Bounds on the charge gap of 6-aminofulvene in the Hubbard model

The molecule is C₆H₇N, with the SMILES NC=C1C=CC=C1. Its seven heavy atoms, numbered in that order, have one π orbital each, and the seven bonds are 1–2–…–7 and 3–7. The Hamiltonian is H = −t Σ hᵢⱼ + Σ εᵢnᵢ + U Σ nᵢ↑nᵢ↓, where hᵢⱼ = Σσ (c†ᵢσ cⱼσ + h.c.) hops along a bond. Here t = 1 and U = 8, so energies are in units of t. The site energy εᵢ is −5.5 on nitrogen 1, and 0 elsewhere.

E(N) is the lowest energy of this finite lattice model with N π electrons and any spin. We bound Δ = E(9) + E(7) − 2E(8), the model's ionization energy less its electron affinity.

Bounds are rounded outwards (lower ones down, upper ones up). Differences and percentages come from the printed numbers.

The Hückel levels are −5.6820, −2.0992, −0.9501, −0.6180, 0.3522, 1.6180 and 1.8791, so eight free electrons close a shell below a gap of 0.9702. Atom by atom, the frontier orbitals are (0, 0, 0, 0.60, 0.37, −0.37, −0.60) at −0.6180 and (0.13, −0.76, 0.14, 0.35, −0.26, −0.26, 0.35) at 0.3522.

energy | N = 7 | N = 8 | N = 9 | second difference
free electrons | −18.0806 | −18.6986 | −18.3464 | 0.9702
least interaction energy | 0 | 8 | 16 | 0
best determinant found (upper bounds) | −7.177 | −4.422 | 2.347 | 4.014
Lanczos vector (upper bounds) | −7.954 | −5.078 | 1.204 | 3.406

The Lanczos vectors have spins 1/2, 0 and 1/2. To prove Δ > 0, lower bounds on E(7) and E(9) must add up to more than 2×(−5.078) = −10.156. For each N we minimize ⟨H⟩ over moments for which ⟨A†B⟩ is a positive semidefinite matrix and ⟨A†(Σnᵢ − N)⟩ = 0, averaging over the symmetry (4↔7, 5↔6), and verify the dual solution in interval arithmetic. For N = 7 and 9 every multiplet has a member with total Sᶻ = ½, so that is fixed too. Rung 0 draws A and B from 1, cᵢσ, nᵢ, nᵢ↑nᵢ↓, cᵢ↑cᵢ↓ and the spins Sᵢ, and each later rung adds a family, all together with adjoints, spin-rotated images and i ↔ j.

rung | added | most moments | seconds | E(7) ≥ | E(8) ≥ | E(9) ≥ | Δ ≥ | Δ ≤
0 | – | 178 | 0.2 | −13.898 | −10.476 | −2.347 | −6.089 | 14.202
1 | nᵢ↓cᵢ↑ on the 7 atoms | 252 | 0.3 | −8.721 | −5.817 | 0.427 | 1.862 | 4.884
2 | Sᶻᵢcⱼ↑ + S⁻ᵢcⱼ↓ on the 7 bonds | 497 | 1 | −8.326 | −5.321 | 0.916 | 2.746 | 3.892
3 | Sᶻᵢcₖ↑ + S⁻ᵢcₖ↓ on the 8 pairs i, k two bonds apart | 946 | 3.9 | −8.196 | −5.185 | 1.006 | 2.966 | 3.620
4 | three-site density matrices, ρ ⪰ 0 on the 8 connected triples | 1524 | 12 | −8.126 | −5.170 | 1.124 | 3.154 | 3.590
5 | c†ᵢσ cⱼσ′ and cᵢσ cⱼσ′ on the 7 bonds | 1722 | 18 | −8.124 | −5.168 | 1.128 | 3.160 | 3.586
6 | S⁺ᵢcⱼ↓ on the 7 bonds | 2078 | 36 | −8.106 | −5.167 | 1.134 | 3.184 | 3.584
7 | nᵢcⱼ↑ on the 7 bonds | 2522 | 59 | −8.097 | −5.158 | 1.144 | 3.203 | 3.566

Rung 1 is the first to prove Δ > 0. By the last, eight electrons are favoured over both 7 and 9 for every chemical potential between −5.078 + 8.097 = 3.019 and 1.144 + 5.078 = 6.222. From rung 1 on, the interaction provably widens the free gap of 0.9702. Rung 2 shows that the determinants' 4.014 is too high. The last brackets on the three energies are 0.143, 0.080 and 0.060 wide, which makes that on Δ 0.363 wide, or 11% of the trial states' |Δ|.

Rung 7 gives these bounds when it is told less about the sector.

rung 7 with | E(7) ≥ | E(8) ≥ | E(9) ≥ | Δ ≥ | Δ ≤
no condition on Sᶻ | −8.164 | −5.158 | 1.109 | 3.101 | 3.566
only ⟨Σnᵢ⟩ = N | −8.165 | −5.158 | 1.107 | 3.098 | 3.566

These are some of the last rung's uncertified moments, with the symmetry-averaged trial states' in brackets.

moment | N = 7 | N = 8 | N = 9
⟨n₁⟩ | 1.205 (1.183) | 1.962 (1.966) | 1.970 (1.971)
⟨n₂⟩ | 0.861 (0.855) | 1.024 (1.023) | 1.083 (1.079)
⟨n₃⟩ | 0.969 (0.971) | 1.006 (1.006) | 1.212 (1.215)
⟨n₄⟩ | 0.989 (0.997) | 1.003 (1.002) | 1.187 (1.187)
⟨n₅⟩ | 0.994 (0.998) | 1.001 (1.000) | 1.181 (1.181)
Σ⟨nᵢ↑nᵢ↓⟩ | 0.418 (0.385) | 1.220 (1.213) | 2.162 (2.162)